Temple's bound for He₂H₆⁹⁺ as a piece of the triangular lattice

Nuclei 1–8, of charges 1, 2, 1, 1, 1, 1, 1, 2, are fixed in the xy plane at (0,0), (0,2), (1,1), (2,2), (4,2), (5,1), (6,0) and (6,2), with x in units of 0.4 and y in units of 0.4√3. An electron in ℝ³, at distances r₁, …, r₈ from them, has H = −½Δ − 1/r₁ − 2/r₂ − 1/r₃ − … − 1/r₇ − 2/r₈ in atomic units. We enclose its ground energy E from a trial function's mean ⟨H⟩ and variance σ².

Bounds are rounded outwards (lower ones down, upper ones up), and gaps come from the printed numbers. Each basis's ⟨H⟩ and Eckart's numerator are rounded up, and ρ and Eckart's denominator down.

The point group C₂v makes the sites within {1,7}, {2,8}, {3,6} and {4,5} equivalent. The distances, which the sums use unrounded, are
site | to 1 | to 2 | to 3 | to 4 | to 5 | to 6 | to 7 | to 8 | others' charge/distance, summed | ⟨H⟩ in its 1s orbital
1 | 0 | 1.39 | 0.8 | 1.6 | 2.12 | 2.12 | 2.4 | 2.77 | 5.40 | −5.10
2 | 1.39 | 0 | 0.8 | 0.8 | 1.6 | 2.12 | 2.77 | 2.4 | 5.51 | −7.23
3 | 0.8 | 0.8 | 0 | 0.8 | 1.39 | 1.6 | 2.12 | 2.12 | 7.76 | −6.21
4 | 1.6 | 0.8 | 0.8 | 0 | 0.8 | 1.39 | 2.12 | 1.6 | 8.07 | −6.42

The ground state has no node, so the group leaves it unchanged, and all trial functions below are invariant too. If ρ is at most the next level of that symmetry, then ⟨(H−E)(H−ρ)⟩ ≥ 0, so E ≥ ⟨H⟩ − σ²/(ρ − ⟨H⟩) once ⟨H⟩ < ρ. Birman–Schwinger with N Sturmian shells on each of the 8 sites and a bounded tail certifies these floors under the first three such levels:
N | lowest | second | third | time
2 | −11.4 | −9.22 | −8.56 | 40 ms
4 | −8.75 | −6.67 | −6.18 | 50 ms
6 | −8.46 | −6.09 | −5.93 | 0.1 s
8 | −8.42 | −5.97 | −5.89 | 0.3 s
12 | −8.400 | −5.916 | −5.864 | 4.7 s
So take ρ = −5.92.

As a first trial function u, add up
−e^(−0.5rᵢ²) + e^(−4rᵢ²) for i = 1,7;
10e^(−4rᵢ²) for i = 2,8;
3e^(−0.5rᵢ²) + 7e^(−4rᵢ²) for i = 3,6;
e^(−0.5rᵢ²) + 10e^(−4rᵢ²) for i = 4,5.
With T = −½Δ and V = T − H, normalized u has ⟨T⟩ = 1.80, ⟨V⟩ = 10.00, ‖Tu‖² = 10.23, 2⟨Tu,Vu⟩ = 48.86 and ⟨V²⟩ = 110.62. So ⟨H⟩ is in [−8.21, −8.20] and σ² = ‖Hu‖² − ⟨H⟩² ≈ 10.23 − 48.86 + 110.62 − 67.33, from unrounded integrals, is at most 4.67, which gives E ≥ −8.21 − 4.67/2.28 ≥ −10.3.

Now give each site Gaussians with exponents 0.1×2.5ʲ, j = 0–31 for s, 1–10 for p, 1–6 for d and 2–4 for f, and keep their combinations of that symmetry; the interval integrals take 27 s. Temple uses the Ritz vector, and Lehmann's bound is Temple's maximized over the basis, which grows in j or in angular momentum, whichever gives the smaller σ². The split is the percentage of σ² within 0.06 of a site, from 0.06 to 0.6, and beyond 0.6 (uncertified).
basis | size | ⟨H⟩ | σ² ≤ | split | Temple | Lehmann | its gap/(−E)
s, j≤3 | 16 | −8.227 | 4.00 | 37/52/11 | −9.97 | −9.43 | 14%
s, j≤6 | 28 | −8.364 | 2.27 | 77/21/2 | −9.30 | −8.90 | 6.4%
s, j≤10 | 44 | −8.367 | 0.678 | 55/37/8 | −8.65 | −8.59 | 2.7%
s, j≤15 | 64 | −8.367 | 0.355 | 15/71/14 | −8.52 | −8.49 | 1.5%
sp, j≤15 | 144 | −8.3915 | 0.0544 | 75/19/6 | −8.414 | −8.410 | 0.22%
sp, j≤20 | 164 | −8.39154 | 0.0179 | 24/57/19 | −8.3988 | −8.3985 | 0.083%
spd, j≤20 | 236 | −8.39205 | 0.00463 | 89/8/3 | −8.3940 | −8.3938 | 0.021%
spd, j≤25 | 256 | −8.392051 | 0.000936 | 47/39/14 | −8.39243 | −8.39240 | 0.0042%
spd, j≤31 | 280 | −8.392051 | 0.000551 | 9/67/24 | −8.39228 | −8.39224 | 0.0023%
spdf, j≤31 | 328 | −8.3920593 | 0.000222 | 19/61/20 | −8.392150 | −8.392137 | 0.00093%
In the last row Temple's bound is 0.000222/2.47 ≈ 9.0×10⁻⁵ under ⟨H⟩, and beats the Sturmian floor −8.400.

Raising the top exponent from 9.1×10⁶ to 8.9×10⁸ divides σ² by 4.9 and lifts Temple's bound by 0.0016, while the unrounded ⟨H⟩ moves by less than 10⁻⁹. A missing cusp costs variance in proportion to (charge × ψ)² at the site. The best ψ has |ψ| = 0.12 at {1,7}, |ψ| = 0.80 at {2,8}, |ψ| = 0.57 at {3,6} and |ψ| = 0.75 at {4,5}, which, counting every site, predicts shares of <1%, 74%, 9% and 16%; within 0.06 of the sites, the row spd, j≤20 has <1%, 74%, 9% and 16%. In the row s, j≤6, Lehmann's vector cuts Temple's error, measured from −8.3920593, 1.8-fold although only 85% of it is the wanted state; 8% is the last row's second Ritz state, at −5.90.

Leaving out some of the 328 functions moves the two unrounded bounds as follows:
left out | ⟨H⟩ rises by | Lehmann falls by
j>10 | 1.5×10⁻⁵ | 0.072
exponents up to 0.25 | 2.7×10⁻⁶ | 1.2×10⁻⁵
p | 0.00082 | 0.013
d | 0.00037 | 0.0037
f | 8.0×10⁻⁶ | 0.00010
those on {1,7} | 0.00032 | 0.0014
those on {2,8} | 0.041 | 0.029
those on {3,6} | 0.0077 | 0.026
those on {4,5} | 0.015 | 0.063

The second level's floor from N = 2, −9.22, is under E itself and can't serve as ρ. With ρ = −6.67 from N = 4, Temple's last gap would be 0.00013 in place of 9.0×10⁻⁵. Ignoring symmetry, ρ couldn't exceed the first excited level, about −7.712 (uncertified), which would widen the gap at least 3.6-fold. Lehmann's method with two levels under ρ = −5.87 gives E ≥ −8.392142, no gain. Its floor for the second level of this symmetry, with the second Ritz value, puts that level in [−5.9081, −5.9039], which is [2.4839, 2.4883] above E. By Eckart's inequality, at most (⟨H⟩ − E)/(ρ − E) ≤ 7.8×10⁻⁵/2.47 ≤ 3.2×10⁻⁵ of the last Ritz vector's squared norm lies outside the true state. Altogether −8.392137 ≤ E ≤ −8.3920593.